Sturmian bounds for H₅⁴⁺ as a piece of the face-centred cubic lattice

Nuclei 1–5, each of charge 1, are fixed at (0,0,0), (0,1,1), (1,0,1), (2,0,0) and (2,1,1), in units of 4/√2. An electron in ℝ³, at distances r₁, …, r₅ from them, has H = −½Δ − 1/r₁ − … − 1/r₅ in atomic units. We enclose its ground energy E.

Bounds are rounded outwards (lower ones down, upper ones up), and the ratios Mv/v up for E's lower bound and down for its upper one. Gaps and percentages of −E come from the printed bounds.

The point group C₂v makes the sites within {1,2,4,5} equivalent. The table gives the distances Rᵢⱼ, the potential of the other charges Zⱼ, and ⟨H⟩ (rounded up) in each nucleus's own 1s orbital. Distances, overlaps and matrices are shown rounded, but used unrounded.
site | to 1 | to 2 | to 3 | to 4 | to 5 | Σ Zⱼ/Rᵢⱼ | 1s energy
1 | 0 | 4 | 4 | 5.66 | 6.93 | 0.821 | −1.32
3 | 4 | 4 | 0 | 4 | 4 | 1.00 | −1.49
Site 3 gives E ≤ −1.49, and merging all 5 units of charge gives E ≥ −12.5.

In the inner product of −½Δ + k²/2, k/rᵢ = Σₙ Pᵢₙ/n, where Pᵢₙ projects on the n² Sturmians of shell n about site i (hydrogen orbitals, all with exponent k). So H ≥ −k²/2 exactly when K = Σ ZᵢPᵢₙ/n is at most k (Birman–Schwinger). Past shell N, replacing 1/n by 1/(N+1) raises K and gives a lower bound on E, while replacing it by 0 gives an upper bound. As Σₙ Pᵢₙ = 1, either leaves a finite matrix.

For N = 1, K ≤ 2.5 + ½Σ ZᵢPᵢ₁, and that sum's nonzero eigenvalues are those of Mᵢⱼ = S(Rᵢⱼ)Zⱼ, with the overlap S(R) = (1+kR)e^(−kR). For a positive v, the top one lies between the least and greatest (Mv)ᵢ/vᵢ (Collatz–Wielandt). At k = 3.05, S(4) = 6.6×10⁻⁵ and the rest are under 0.0005. With v = 1 the greatest ratio is 1.001. So K ≤ 2.5 + 1.001/2 ≤ 3.05, and E ≥ −4.65125.
For the upper bound, K ≥ Σ ZᵢPᵢ₁. At k = 1.14, S(4) = 0.058, S(5.66) = 0.012 and S(6.93) = 0.0033. Here are M, with its columns summed over equivalent sites, and a v:
M | 1,2,4,5 | 3 | v | Mv/v
1 | 1.073 | 0.058 | 2 | 1.160
3 | 0.233 | 1 | 3 | 1.155
So K reaches 1.155 ≥ 1.14, and E ≤ −0.6498.

More shells, with k tuned, give these bounds in interval arithmetic. Only functions invariant under C₂v are needed, as the ground state is positive.
N | functions | tail 5/(N+1) | lower | upper | gap/(−E) | time
1 | 2 | 5/2 | −4.51 | −0.66 | 249% | 20 ms
2 | 8 | 5/3 | −2.73 | −0.83 | 123% | 20 ms
3 | 21 | 5/4 | −2.03 | −1.09 | 61% | 20 ms
4 | 43 | 1 | −1.72 | −1.30 | 27% | 20 ms
6 | 125 | 5/7 | −1.586 | −1.504 | 5.3% | 40 ms
8 | 274 | 5/9 | −1.563 | −1.528 | 2.3% | 0.1 s
12 | 853 | 5/13 | −1.553 | −1.542 | 0.71% | 1.1 s
16 | 1940 | 5/17 | −1.5505 | −1.5454 | 0.33% | 7.5 s
From N = 8 to 16 the gap falls like N^−2.8. The upper bound passes site 3's −1.49 by N = 6. An uncertified Ritz calculation in 251 Gaussians gives −1.5484.

A cut only misprices the weight beyond it. Here, uncertified, are the N = 16 trial state's weights ⟨Pᵢₙ⟩ in percent, the Gaussians' ⟨1/rᵢ⟩ = −∂E/∂Zᵢ, and the same derivative of the N = 2 lower bound.
site | n=1 | 2 | 3 | 4 | 5 | 6 | 7 | n>7 | ⟨1/rᵢ⟩ | at N=2
1 | 3.6 | 5.5 | 13.8 | 26.2 | 26.3 | 11.7 | 3.7 | 9.2 | 0.289 | 1.01
3 | 53.3 | 24.7 | 10.8 | 5.8 | 2.7 | 0.8 | 0.6 | 1.3 | 0.800 | 1.36
So ⟨−½Δ⟩ ≈ −1.548 + 4×0.289 + 0.800 ≈ 0.41. Cutting only some sites from 12 shells to 2 drops the lower bound from −1.553 to −2.723 for {1,2,4,5} (76% of −E) and −1.593 for {3} (2.6%).

Changing the charge of {3}, at N = 12:
charge | E
0.25 | [−1.223, −1.207]
0.5 | [−1.303, −1.289]
0.75 | [−1.400, −1.389]
1 | [−1.553, −1.542]
1.25 | [−1.810, −1.783]
1.5 | [−2.155, −2.102]
E is concave in it, with slope −⟨1/r₃⟩. So the chords from 1 to 0.75 and 1.25 prove 0.56 ≤ ⟨1/r₃⟩ ≤ 1.08.